Grand potential of free fermions on the dice lattice with two types of bond at T = 1/2

The infinite dice lattice has sites A, B and C in each cell (r₁,r₂). With a bare letter meaning cell 0, the bonds of type 1 are the translates of A–B, A–B(−1,0), B–C and B–C(−1,0); those of type 2 are the translates of A–B(0,−1) and B–C(0,−1). Spinless fermions hop with the one-particle matrix h, whose elements are −1 on type 1 and −2 on type 2, with site energies 2 measured from the chemical potential. With Boltzmann's constant 1, bound W = 1 − T ln 2 − Ω, where Ω is the grand potential per site.

Bounds are rounded outwards (lower ones down, upper ones up), and the gaps between them come from the printed numbers.

Over h's eigenvalues ε, Ω = ⟨ε⟩/2 − T⟨ln 2cosh(ε/2T)⟩. So W is the mean of g(x) = (1/2) ln cosh(√x) over the spectrum of x = h². As a sum of T ln(1 + x/ν²) over Matsubara frequencies ν, g has derivatives of alternating sign. The absolute entries of h map the site weights (2, 3, 2) to (16, 22, 16), at most 8 times as much, so x ≤ 64.

Summing the squares in a row of hᵏ gives the diagonal of h²ᵏ.
At A and C, h²: 2×2² + 2×1² = 10; h⁴: 10² + 8² + 5×4² + 5×2² + 4×1² = 268; h⁶: 56² + 44² + 2×34² + 3×24² + 5×12² + 5×8² + 4×6² + 2×4² + 2×2² = 10336; h⁸: 320² + 268² + 2×208² + 2×180² + 176² + 108² + 4×104² + 7×64² + 2×56² + 2×32² + 2×24² + 6×16² + 4×12² + 8×8² + 2×4² + 4×2² = 452272.
At B, h²: 3×2² + 4×1² = 16; h⁴: 16² + 2×8² + 8×4² + 2×2² = 520; h⁶: 80² + 2×56² + 4×34² + 4×24² + 2×12² + 10×8² + 4×4² + 4×2² = 20608; h⁸: 520² + 2×320² + 8×208² + 2×128² + 10×64² + 6×32² + 12×16² + 2×4² = 904288.

For k = 0, 1, …, the moments mₖ = ⟨xᵏ⟩ begin 1, 12, 352, 13760, 602944, 28168192, 1372339712, 68849606656. The means of (64 − x)xᵏ begin 52, 416, 8768, 277696, 10420224, 430424576.

A Gauss, Radau or Lobatto rule replaces the spectrum by a few weighted nodes with the same moments up to order K, fixing none, one or both ends of x's range as nodes. The others are the roots of a polynomial that is orthogonal under the weight which vanishes at those ends. The rule integrates a Hermite interpolant of g, whose remainder has one sign, so rules with a node at 0 give lower bounds and the others upper bounds.
K = 1: Lobatto gives (13/16) g(0) + (3/16) g(64), so W ≥ 0.685.
   Gauss gives g(12), so W ≤ 1.386.
K = 2: Radau gives (13/22) g(0) + (9/22) g(88/3), so W ≥ 0.966.
   Radau gives (13/14) g(8) + (1/14) g(64) ≈ 0.993 + 0.261, so W ≤ 1.254.
K = 3: Lobatto gives 0.5041 g(0) + 0.45983 g(274/13) + (161/4464) g(64) ≈ 0 + 0.89619 + 0.13177, so W ≥ 1.027.
   Gauss, from the roots of 13x² − 596x + 2576, gives 0.801879 g(4.83127) + 0.19812 g(41.015) ≈ 0.60827 + 0.56575, so W ≤ 1.175.
K = 4: Radau, from the roots of 161x² − 9343x + 89448, gives 0.38015 g(0) + 0.48678 g(12.094) + 0.13307 g(45.94) ≈ 0 + 0.6780 + 0.4048, so W ≥ 1.082.
   Radau, from the roots of 1105x² − 42159x + 150952, gives 0.75169 g(3.9999) + 0.231123 g(34.1531) + 0.017184 g(64) ≈ 0.49799 + 0.59525 + 0.06278, so W ≤ 1.157.
K = 5: Lobatto, from the roots of 18869x² − 927722x + 6957742, gives 0.31735 g(0) + 0.50526 g(9.234) + 0.16698 g(39.93) + 0.010411 g(64) ≈ 0 + 0.5931 + 0.4697 + 0.0380, so W ≥ 1.100.
   Gauss, from the roots of 8501x³ − 660588x² + 12391468x − 33144400, gives 0.68317 g(3.197) + 0.23498 g(24.27) + 0.081851 g(50.24) ≈ 0.3834 + 0.4974 + 0.2617, so W ≤ 1.143.

Gaps are relative to the last row's midpoint, W ≈ 1.13, and some odd K are skipped.
K | W ≥ | W ≤ | gap/W
6 | 1.117 | 1.139 | 1.9%
7 | 1.122 | 1.135 | 1.2%
8 | 1.1260 | 1.1334 | 0.65%
10 | 1.1279 | 1.1307 | 0.25%
12 | 1.12860 | 1.12961 | 0.089%
14 | 1.12883 | 1.12922 | 0.035%
16 | 1.12896 | 1.12911 | 0.013%
18 | 1.129014 | 1.129068 | 0.0048%
20 | 1.129031 | 1.129054 | 0.0020%
These rules and 20 exact moments took 0.2 s. The high-temperature series begins 3 − 44/3 + 1376/9 − 640628/315 ≈ −1893, with growing terms. Over a range of T, K = 8 gives:
T | W ≥ | W ≤
2 | 0.604919 | 0.604921
1 | 0.89179 | 0.89216
1/2 | 1.1260 | 1.1334
1/4 | 1.268 | 1.294
1/8 | 1.341 | 1.380

The derivatives of ½√x tanh(√x/2T) and of √x alternate too. At K = 20, the first gives the energy −0.41060 ≤ ⟨H − μN⟩ ≤ −0.41040 per site, hence for the entropy s = (⟨H − μN⟩ − Ω)/T, 0.13000 ≤ s ≤ 0.13046. The second gives −0.4506 ≤ Ω ≤ −0.4411 at T = 0.